LiH³⁺ at a bond length of 1: a lower bound from the local energy, built term by term

An electron moves around two fixed nuclei on the z axis: A, of charge 3, at z = −0.5, and B, of charge 1, at z = 0.5. Its distances are a from A and b from B. E is the ground-state energy. In atomic units, without the constant Coulomb energy between A and B,
  H = −∇²/2 + V, with V = −3/a − 1/b.
A large variational calculation gives E ≈ −5.52097 (computed), and the continuum starts at 0. The task is to prove a lower bound without a basis set.

Use the prolate spheroidal coordinates λ = a + b and μ = a − b, and let p = λ² − μ², so that λ ≥ 1, −1 ≤ μ ≤ 1 and V = 4μ/p − 8λ/p. The lowest state is unique and has no nodes, so it is a function of λ and μ. With Δ = ∇²,
  |∇λ|² = 4(λ² − 1)/p, |∇μ|² = 4(1 − μ²)/p, ∇λ·∇μ = 0, Δλ = 8λ/p, Δμ = −8μ/p.

The local energy of φ = exp(−S) is
  W = Hφ/φ = V + ΔS/2 − |∇S|²/2.
For any state ψ of this form, integration by parts gives ⟨ψ|H − W|ψ⟩ = ∫|∇ψ − ψ∇φ/φ|²/2 ≥ 0, so E ≥ inf W (Barta's inequality). Here S must be finite inside the region. It may have cusps, but no kink across a surface, which would add a delta function to W. W is concave in the coefficients of S, so optimizing them is a convex problem with one constraint for each configuration, and only a few constraints are active. Adding a multiple of f to S changes W at the rate Δf/2 − ∇S·∇f. It can raise the best bound by at most its coefficient times the sum of these rates, weighted by the active constraints' Lagrange multipliers. Limits are for ε → 0⁺. Where W diverges, the constraint is that its leading coefficient is not negative, and the rates are those of that coefficient. The rates use the printed coefficients. Multipliers and optimized values are only computed. The multipliers add up to 1, apart from those where W diverges, and negligible ones are left out. “Proved” means that W ≥ the bound, with its denominators cleared, was verified rigorously for all configurations by Bernstein subdivision. Proved bounds are rounded down, and the gaps and their percentages come from the bounds and E as printed.

Start with S = αλ + βμ, for which
  W = −2α²(λ² − 1)/p − 2β²(1 − μ²)/p + 4(α − 2)λ/p + 4(1 − β)μ/p.
With β = 1 and α = 2, E ≥ −8 is proved, which leaves a gap of 2.5 to the computed E.
At the optimum, the active constraints are:
  (1) λ = 2, μ = 1 (on the axis, 0.50 from B): W = −2α² + 8α/3 − 4β/3 − 4, multiplier 1
  (2) λ = 1, μ = ε − 1 (at A): εW → 2α + 2β − 6, multiplier 1.7
  (3) λ = 1 + ε, μ = 1 (at B): εW → 2α − 2β − 2, multiplier 1
Constraint (1) lies on μ = 1, where
  W = −2α² + 4(1 − β)/(λ² − 1) + 4(α − 2)λ/(λ² − 1).

Each new term comes from a scan of simple ones, with constants sized from the variational wave function. Every candidate in turn is added, with all the coefficients roughly optimized, and one is picked by how much of the gap it closes, with a penalty for a long Δf. The other candidates shown are sampled afterwards, favouring those that gain, but leaving out any that beat it or nearly tie. Pairs of the candidates shown are tried too, though some may be skipped. A pair is kept only if it looks clearly better than those tried that include the term picked and have no tiny coefficient. The search also tries dropping a term that it added earlier, or changing any constant in it. These tries are reported only when they are adopted.

Round 1. About 50 candidates are tried for a term γf, including these:
  f = λ², Δf = 8(3λ² − 1)/p. It makes ε²W → −8γ² at λ = 1/ε + 1, μ = 0, so γ = 0.
  f = ln(1.5 − μ), Δf = (8μ/(1.5 − μ) − 4(1 − μ²)/(1.5 − μ)²)/p.
  f = λμ², Δf = 8(λ − 2λμ²)/p.
  f = μ³, Δf = 24(μ − 2μ³)/p.
  f = μ⁶, Δf = 24(5μ⁴ − 7μ⁶)/p.
  f = ln(2 + μ), Δf = (4(μ² − 1)/(2 + μ)² − 8μ/(2 + μ))/p.
With all the coefficients optimized again:
  f | rates at (1), (2), (3) | weighted sum | best γ | bound
  ln(1.5 − μ) | 2.7, −0.8, 4 | 5.3 | 0.90 | −5.59
  λμ² | −11, −2, −2 | −16 | −0.28 | −6.38
  μ³ | −4, 6, −6 | 0.2 | no gain (meaning under about 1% of what is left to gain)
  μ⁶ | −8, −12, −12 | −40 | −0.081 | −6.39
  ln(2 + μ) | −0.44, 2, −0.67 | 2.3 | 1.4 | −6.13
Keep ln(1.5 − μ), so that S = αλ + βμ + γ ln(1.5 − μ).
With γ = 0.9, β = 1.808 and α = 1.58, E ≥ −5.591 is proved, which leaves a gap of 0.070.
At the optimum, the active constraints are:
  (1) λ = 1.37, μ = −0.75 (0.31 from A): multiplier 0.87
  (2) λ = 1.37, μ = 0.57 (0.40 from B): multiplier 0.13

Round 2. About 45 candidates are tried for a term δf, including these:
  f = λ/(2 + λ), Δf = (8λ/(2 + λ) + 8(1 − 2λ²)/(2 + λ)² + 8(λ³ − λ)/(2 + λ)³)/p.
  f = λ². It makes ε²W → −8δ² at λ = 1/ε + 1, μ = 0, so δ = 0.
  f = 1/(1.5 − μ), Δf = (8(1 − μ²)/(1.5 − μ)³ − 8μ/(1.5 − μ)²)/p.
  f = ln(0.5 + λ), Δf = (8λ/(0.5 + λ) − 4(λ² − 1)/(0.5 + λ)²)/p.
  f = μ²/(1 + μ²), Δf = (8(1 − 3μ²)/(1 + μ²) + 8(7μ⁴ − 5μ²)/(1 + μ²)² + 32(μ⁴ − μ⁶)/(1 + μ²)³)/p.
  f = ln(2 + μ).
  f = μ⁴, Δf = 16(3μ² − 5μ⁴)/p.
With all the coefficients optimized again:
  f | rates at (1), (2) | weighted sum | best δ | bound
  λ/(2 + λ) | −0.15, −0.13 | −0.15 | −0.35 | −5.540
  1/(1.5 − μ) | 0.197, −1.23 | 0.011 | 0.13 | −5.588
  ln(0.5 + λ) | −0.41, −0.34 | −0.40 | −0.13 | −5.542
  μ²/(1 + μ²) | −0.49, −1.9 | −0.67 | −0.018 | −5.577
  ln(2 + μ) | −0.10, −1.3 | −0.26 | −0.041 | −5.581
  μ⁴ | 3.8, 1.2 | 3.5 | 0.0028 | −5.581
Keep λ/(2 + λ), so that S = αλ + βμ + γ ln(1.5 − μ) + δλ/(2 + λ).
With δ = −0.355, γ = 0.9, β = 1.805 and α = 1.64, E ≥ −5.5409 is proved, which leaves a gap of 0.020.
At the optimum, the active constraints are:
  (1) λ = 1.64, μ = −0.75 (0.45 from A): multiplier 0.61
  (2) λ = 1.62, μ = 0.57 (0.53 from B): multiplier 0.21
  (3) λ = 1.01, μ = −0.76 (0.13 from A): multiplier 0.18

Round 3. About 40 candidates are tried for a term ηf, including these:
  f = ln(5 + λ − μ), Δf = (8(λ + μ)/(5 + λ − μ) + 4(μ² − λ²)/(5 + λ − μ)²)/p.
  f = μ³.
  f = ln(0.5 + μ²), Δf = (8(1 − 3μ²)/(0.5 + μ²) + 16(μ⁴ − μ²)/(0.5 + μ²)²)/p.
  f = 1/λ, Δf = −8/(λ³p).
  f = ln(0.3 + λ + μ), Δf = (8(λ − μ)/(0.3 + λ + μ) + 4(μ² − λ²)/(0.3 + λ + μ)²)/p.
  f = μ²/(5 + λ), Δf = (8(1 − 3μ²)/(5 + λ) − 8λμ²/(5 + λ)² + 8μ²(λ² − 1)/(5 + λ)³)/p.
  f = λμ².
With all the coefficients optimized again:
  f | rates at (1), (2), (3) | weighted sum | best η | bound
  ln(5 + λ − μ) | −0.336, −0.00311, 1.04 | −0.018 | no gain
  μ³ | −1.4, 0.083, −6.1 | −1.9 | −0.0056 | −5.5309
  ln(0.5 + μ²) | −0.40, −2.4, −2.4 | −1.2 | −0.011 | −5.5283
  1/λ | 1.4, 1.3, −8.5 | −0.40 | no gain
  ln(0.3 + λ + μ) | −2.84, −1.78, 12.2 | 0.090 | no gain
  μ²/(5 + λ) | 0.097, −0.15, 0.12 | 0.049 | 0.094 | −5.5370
  λμ² | −0.38, −2.3, 6.7 | 0.49 | 0.0016 | −5.5398
Keep ln(0.5 + μ²), so that S = αλ + βμ + γ ln(1.5 − μ) + δλ/(2 + λ) + η ln(0.5 + μ²).
With η = −0.011, δ = −0.358, γ = 0.821, β = 1.7563 and α = 1.638, E ≥ −5.5285 is proved, which leaves a gap of 0.0075.
At the optimum, the active constraints are:
  (1) λ = 1.65, μ = −0.27 (0.69 from A): multiplier 0.51
  (2) λ = 1.64, μ = −0.85 (0.40 from A): multiplier 0.25
  (3) λ = 1.02, μ = −0.84 (0.090 from A): multiplier 0.14
  (4) λ = 1.64, μ = 0.62 (0.51 from B): multiplier 0.1

Round 4. About 35 candidates are tried for a term ζf, including these:
  f = μ³.
  f = 1/(1.5 − μ).
  f = μ⁴.
  f = μ⁶.
With all the coefficients optimized again:
  f | rates at (1), (2), (3), (4) | weighted sum | best ζ | bound
  μ³ | −1.4, 0.57, 1.8, −0.25 | −0.34 | −0.0023 | −5.5279
  1/(1.5 − μ) | −0.20, 0.21, 1.2, −0.94 | 0.025 | 0.13 | −5.5269
  μ⁴ | 0.72, 0.17, 2.9, 0.62 | 0.88 | 0.00078 | −5.5279
  μ⁶ | 0.12, 2.0, 14, 1.3 | 2.7 | 0.00024 | −5.5278
Keep 1/(1.5 − μ), so that S = αλ + βμ + γ ln(1.5 − μ) + δλ/(2 + λ) + η ln(0.5 + μ²) + ζ/(1.5 − μ).
With ζ = 0.13, η = −0.0135, δ = −0.36, γ = 0.928, β = 1.7752 and α = 1.63813, E ≥ −5.5271 is proved, which leaves a gap of 0.0061.

In all, S = 1.63813λ + 1.7752μ + 0.928 ln(1.5 − μ) − 0.36λ/(2 + λ) − 0.0135 ln(0.5 + μ²) + 0.13/(1.5 − μ)
gives E ≥ −5.5271. The gap is 0.25% of the first one, and 0.11% of the binding energy. Optimized, all the terms give −5.5269, and leaving out one that was added earlier would give:
  without ln(1.5 − μ): −5.595
  without λ/(2 + λ): −5.576
  without ln(0.5 + μ²): −5.5392